Three polarized electrons on a sphere around a monopole

Three polarized electrons move on a continuous sphere of radius R = 5 bohr, pierced evenly by nine flux quanta (all Landau levels, no Zeeman term). In units of R and ħ²/mR², and with kinetic momenta π, H = Σ½πᵢ² + ΣV over three pairs, with V = 5/r along the chord r. E is the lowest level with L = 13/2.

Bounds are rounded outwards (lower ones down, upper ones up). Gaps come from the printed numbers.

Shells l = 9/2, 11/2, 13/2, 15/2, … have energies 2.25, 7.75, 14.25, 21.75, … This symmetry first occurs in the configuration (9/2)³, and has 1, 4, 5, 5, 1, 10, 4, … multiplets at kinetic energies 6.75, 12.25, 17.75, 18.75, 23.25, 24.25, 26.25, … So r ≤ 2 gives E ≥ 6.75 + 3 × 2.5 = 14.25.

In Legendre polynomials 1/r = ΣPₖ and r = 4/3 − (4/5)P₁ − (4/21)P₂ − (4/45)P₃ − (4/77)P₄ − … By exchange symmetry and angular momentum J, that state and the first of some other symmetries have these numbers of pairs.
pair | J | ⟨1/r⟩ = ⟨P₀⟩ + ⟨P₁⟩ + … | ⟨r⟩ | L = 13/2 | L = 11/2 | L = 15/2 | L = 7/2
(9/2)², antisymmetric | 2 | 1 − 87/121 + 43/121 − 161/1573 + 3/1573 + … = 1932/3553 | 1.84954 | 10/11 | 17/33 | 0 | 52/33
(9/2)², antisymmetric | 4 | 1 − 59/121 + 1/121 + 2429/20449 − 1051/20449 + … ≈ 0.592322 | 1.71384 | 27/143 | 170/143 | 57/143 | 60/143
(9/2)², antisymmetric | 6 | 1 − 15/121 − 32/121 + 1120/20449 + 984/20449 + … ≈ 0.704361 | 1.47580 | 17/22 | 56/165 | 21/11 | 1/165
(9/2)², antisymmetric | 8 | 1 + 45/121 − 12/121 − 2940/20449 − 1116/20449 + … ≈ 1.06345 | 1.07068 | 323/286 | 684/715 | 9/13 | 714/715
For L = 13/2, first order is 6.75 + 5 × (0.49433 + 0.11184 + 0.54428 + 1.20103), so E ≤ 18.508. Bazley's V ≥ Π(ΠV⁻¹Π)⁻¹Π, with Π projecting on this configuration, puts 1/⟨r⟩ for ⟨1/r⟩, giving 6.75 + 5 × (0.49152 + 0.11017 + 0.52360 + 1.05482) ≈ 17.651, but the untouched levels start at 12.25, so only that much is proved.

Projecting V + c on all products under a kinetic cut leaves the others above cut − 3c. For example 1/(V + 13.9) ≈ 0.0548 − 0.0103P₁ − 0.00704P₂ − 0.00518P₃ − … Against Rayleigh–Ritz there, relative to the Coulomb shift 11.2:
cut | multiplets | c | lower | upper | gap | time
17.75 | 5 | 0 | 17.750 | 18.095 | 3.1% | 30 ms
24.25 | 16 | 2 | 17.953 | 17.997 | 0.39% | 50 ms
31.75 | 41 | 4.5 | 17.968 | 17.984 | 0.14% | 0.13 s
43.75 | 87 | 8.5 | 17.9734 | 17.9802 | 0.061% | 0.47 s
59.75 | 192 | 13.9 | 17.9756 | 17.9789 | 0.029% | 16 s (with set-up for all rows)
At the last cut c = 0 would give 17.9728. Altogether 17.9756 ≤ E ≤ 17.9789. In the trial state's main configurations, the projected (and trial) state has weight 0.935 (0.934) in (9/2)³, 0.057 (0.057) in (9/2)²(11/2), 0.005 (0.006) in (9/2)(11/2)² and 0.002 (0.002) in (9/2)²(13/2), and its pairs average P₁ ≈ −0.212 (−0.212), P₂ ≈ −0.011 (−0.011) and P₃ ≈ −0.090 (−0.091).

The same method encloses those other symmetries' lowest levels.
symmetry | first in | first order | lowest level | against E
L = 11/2 | (9/2)³ | 6.75 + 5 × (0.28012 + 0.70416 + 0.23906 + 1.01734) ≈ 17.953 | [17.4719, 17.4767] | 0.4989 to 0.5070 below
L = 15/2 | (9/2)³ | 6.75 + 5 × (0.23610 + 1.34469 + 0.73623) ≈ 18.335 | [17.8239, 17.8263] | 0.1493 to 0.1550 below
L = 7/2 | (9/2)³ | 6.75 + 5 × (0.85684 + 0.24853 + 0.00427 + 1.06196) ≈ 17.608 | [17.1495, 17.1547] | 0.8209 to 0.8294 below